The Neumann gap of a polyomino of 21 squares

· · A · · · ·
· · B C D E ·
· F G H I J ·
K L M N O P Q
R S T · U · ·

With ∂ψ/∂n = 0 on the boundary of these 21 unit squares, the continuum −∇² has λ₁ = 0. Bound λ₂. Refine the bounds with high-order elements.

Bounds are rounded outwards (lower ones down, upper ones up). Widths come from the printed bounds.

Let m be the mean of ψ on a square. Over adjacent pairs, Σ(m − m′)² ≤ ∫|∇ψ|², and the variance within the squares is at most ∫|∇ψ|²/π². Adding the variances between and within them gives 1/λ₂ ≤ 1/a + 1/π², where a is the gap of the squares' graph Laplacian.

Dropping BG, DI, EJ, FL, GM, IO, JP, RS and ST leaves a tree. Join every pair of squares by its path. By Cauchy–Schwarz, 21/a is at most the largest total length of the paths through one link.

link | smaller side | sizes | each side's summed distances to it | total length
HN | ABCDEFGHIJ | 10, 11 | 17, 23 | 10×11 + 11×17 + 10×23 = 527
MN | KLMRST | 6, 15 | 9, 35 | 6×15 + 15×9 + 6×35 = 435
CH | ABCDE | 5, 16 | 6, 40 | 5×16 + 16×6 + 5×40 = 376
LM | KLRS | 4, 17 | 4, 51 | 4×17 + 17×4 + 4×51 = 340
NO | OPQU | 4, 17 | 4, 42 | 4×17 + 17×4 + 4×42 = 304
KL | KR | 2, 19 | 1, 69 | 2×19 + 19×1 + 2×69 = 195
OP | PQ | 2, 19 | 1, 60 | 2×19 + 19×1 + 2×60 = 177
BC | AB | 2, 19 | 1, 59 | 2×19 + 19×1 + 2×59 = 175
CD | DE | 2, 19 | 1, 59 | 2×19 + 19×1 + 2×59 = 175
GH | FG | 2, 19 | 1, 48 | 2×19 + 19×1 + 2×48 = 153
HI | IJ | 2, 19 | 1, 48 | 2×19 + 19×1 + 2×48 = 153
KR | R | 1, 20 | 0, 88 | 20 + 88 = 108
PQ | Q | 1, 20 | 0, 79 | 20 + 79 = 99
AB | A | 1, 20 | 0, 78 | 20 + 78 = 98
DE | E | 1, 20 | 0, 78 | 20 + 78 = 98
LS | S | 1, 20 | 0, 71 | 20 + 71 = 91
FG | F | 1, 20 | 0, 67 | 20 + 67 = 87
IJ | J | 1, 20 | 0, 67 | 20 + 67 = 87
OU | U | 1, 20 | 0, 62 | 20 + 62 = 82
MT | T | 1, 20 | 0, 58 | 20 + 58 = 78

So a ≥ 21/527 and λ₂ ≥ 0.0396. The full Laplacian has the diagonal (1, 3, 3, 3, 2, 2, 4, 4, 4, 3, 2, 4, 4, 3, 4, 3, 1, 2, 3, 2, 1). With 0.194 taken off it, the pivots are 0.806, 1.57, 2.17, 2.34, 1.38, 1.81, 2.38, 2.44, 2.48, 1.25, 1.81, 2.49, 2.34, 1.09, 0.474, −10.1, 0.905, 1.14, 1.14, 0.576, 0.013. Only P's is negative, so a > 0.194 and λ₂ ≥ 0.190. From above, try a bilinear ψ with these corner values:

  ·   ·   0   0   ·   ·   ·   ·
  ·   ·   1  −1  −8 −14 −16   ·
  ·  13   7   0  −8 −14 −16   ·
 23  18  12   3  −7 −15 −19 −23
 23  21  16   8  −9 −15 −21 −22
 24  22  18  16 −14 −13   ·   ·

Summed from A to U, ∫|∇ψ|² = (10 + 220 + 340 + 216 + 24 + 366 + 484 + 514 + 298 + 82 + 96 + 256 + 556 + 1156 + 304 + 160 + 48 + 30 + 136 + 336 + 100)/6 = 2866/3, ∫ψ² = (4 + 214 + 820 + 4464 + 8112 + 5808 + 1330 + 580 + 4504 + 9256 + 16302 + 10228 + 3700 + 622 + 4912 + 11104 + 16278 + 18240 + 13408 + 7728 + 5890)/36 = 35876/9 and ∫ψ = −3/4. Without its mean, ψ gives λ₂ ≤ 0.240. On triangles of diameter h, Crouzeix–Raviart elements with Liu's correction, and conforming linear ones, give these lower and upper bounds:

h | edges | lower | upper | width/upper | time
1 | 139 | 0.204 | 0.242 | 16% | 7 ms
1/2 | 530 | 0.214 | 0.229 | 6.6% | 10 ms
1/4 | 2068 | 0.2186 | 0.2242 | 2.5% | 30 ms
1/8 | 8168 | 0.2202 | 0.2225 | 1.0% | 0.2 s (also bounding λ₃ to λ₆)

The finest mesh also proves λ₃ ≥ ρ = 0.47. For a normalized trial state u of energy Λ < ρ and a field σ with div σ = −Λu and σ·n = 0 on the walls, let η² = ∫|σ − ∇u|². Lehmann–Goerisch gives 1/λ₂ ≤ 1/Λ + ρη²/(Λ²(ρ − Λ)).

degree | triangles | η² | lower | upper Λ | width/upper | time
2 | 84 | 0.0041 | 0.2166 | 0.22422 | 3.4% | 10 ms
3 | 252, graded | 5.4×10⁻⁵ | 0.22126 | 0.22137 | 0.050% | 30 ms
4 | 420, graded | 1.5×10⁻⁶ | 0.2213291 | 0.2213320 | 0.0013% | 70 ms